Three proposed lower bounds for three attracting masses, 1, 1 and 7

In the 3D continuum (ħ = 1), three particles with masses 1, 1 and 7 have
H = p₁²/2 + p₂²/2 + p₃²/14 − 1/r₁₂ − 5/r₁₃ − 3/r₂₃.
E is the bottom of the spectrum at zero total momentum, with no exchange symmetry imposed.
Test these claims.
(a) Replace each −g/r by its tangent in r², −3g/(2d) + gr²/(2d³), with g/d³ = 3mᵢmⱼ. All six modes then have frequency √27, so E ≥ 3√27 − 1.5·(3^(1/3) + 525^(1/3) + 189^(1/3)).
(b) The local energy of exp(−r₁₂/2 − 35r₁₃/8 − 21r₂₃/8) is −121/8 − (35/16)·cos θ₁ − (21/16)·cos θ₂ − (105/64)·cos θ₃, with θᵢ the angle at i. A triangle's cosines sum to at most 3/2, at 60°, so E ≥ −121/8 − (35/16 + 21/16 + 105/64)/2.
(c) With reduced masses 1/2, 7/8 and 7/8, no pair can lie below its own ground state, so E ≥ −1/4 − 175/16 − 63/16.

Final and intermediate bounds are rounded outwards (lower ones down, upper ones up) unless marked otherwise, with their coefficients rounded in the safe direction. The gap comes from the printed bounds.

1. A trial state. Any state's mean energy bounds E from above. Put r₁₂ = x + y, r₁₃ = x + z, r₂₃ = y + z, with volume r₁₂r₁₃r₂₃ dx dy dz. For the weight exp(−αx − βy − γz), let Π = αβγ. In units of 1/Π³, the overlap (the integral of 1) is 2(α + β + γ)(αβ + αγ + βγ) − 4Π, and the integral of 1/r₁₂ is 2α²β² + (α + β + γ)Π. By parts, ψ = e^(−F) has ⟨p²⟩ = ⟨∇²F⟩/2. Take ψ = exp(−r₁₂/2 − 7r₁₃/2 − 2r₂₃).
ψ² has (α, β, γ) = (8, 5, 11), Π = 440 and overlap 2·24·183 − 4·440 = 7024. 1/r₁₂ gives 2·40² + 10560 = 13760, 1/r₁₃ gives 2·88² + 10560 = 26048 and 1/r₂₃ gives 2·55² + 10560 = 16610.
Then p₁² gives (1/2)·13760 + (7/2)·26048 = 98048, p₂² gives (1/2)·13760 + 2·16610 = 40100 and p₃² gives (7/2)·26048 + 2·16610 = 124388. The kinetic energy is (1/2)·98048 + (1/2)·40100 + (1/14)·124388 = 545712/7 and the net attraction is 13760 + 5·26048 + 3·16610 = 193830.
Multiplying the exponents by λ gives ⟨H⟩ ≤ 11.099λ² − 27.595λ. At λ ≈ 1.243, E ≤ −27.595²/(4·11.099) ≤ −17.15.

2. A bound that holds. Each of these momenta is conjugate to its pair's separation, and is squared using p₁ + p₂ + p₃ = 0:
k₁₂ = p₁/3 − 2p₂/3, k₁₂² = p₁²/3 + 2p₂²/3 − 2p₃²/9
k₁₃ = 5p₁/6 − p₃/6, k₁₃² = 5p₁²/6 − 5p₂²/36 + p₃²/6
k₂₃ = 0.96p₂ − p₃/25, k₂₃² = −0.0384p₁² + 0.96p₂² + p₃²/25
The kinetic energy is at least 0.179k₁₂² + 0.55k₁₃² + 0.476k₂₃², term by term:
p₁²: (1/3)·0.179 + (5/6)·0.55 − 0.0384·0.476 ≤ 1/2
p₂²: (2/3)·0.179 − (5/36)·0.55 + 0.96·0.476 ≤ 1/2
p₃²: −(2/9)·0.179 + (1/6)·0.55 + 0.04·0.476 ≤ 1/14
As ak² − g/r ≥ −g²/(4a), E ≥ −(1/0.179 + 25/0.55 + 9/0.476)/4 ≥ −17.49.

3. The claims.
(a) comes to −7.29 (rounded down), and is false: the trial state lies at least 9.86 below it. −1/r is concave in r², so its tangents lie above it, and the number is an upper bound.
(b) comes to −17.69 (rounded up). That's true, as E ≥ −17.49, but the argument fails. With unequal weights the equilateral triangle isn't the worst: the cosine terms reach ((35/16)·(105/64)/(21/16) + (35/16)·(21/16)/(105/64) + (105/64)·(21/16)/(35/16))/2 ≈ 2.734, not 2.570.
(c) comes to −15.13 (rounded down), and is false: the trial state lies at least 2.02 below it. At zero total momentum the pairs' kinetic energies add up to the total only with the weights (mᵢ + mⱼ)/9, which are 2/9, 8/9 and 8/9.

Result: −17.49 ≤ E ≤ −17.15. The gap is 2.0% of the trial state's total binding, 17.15.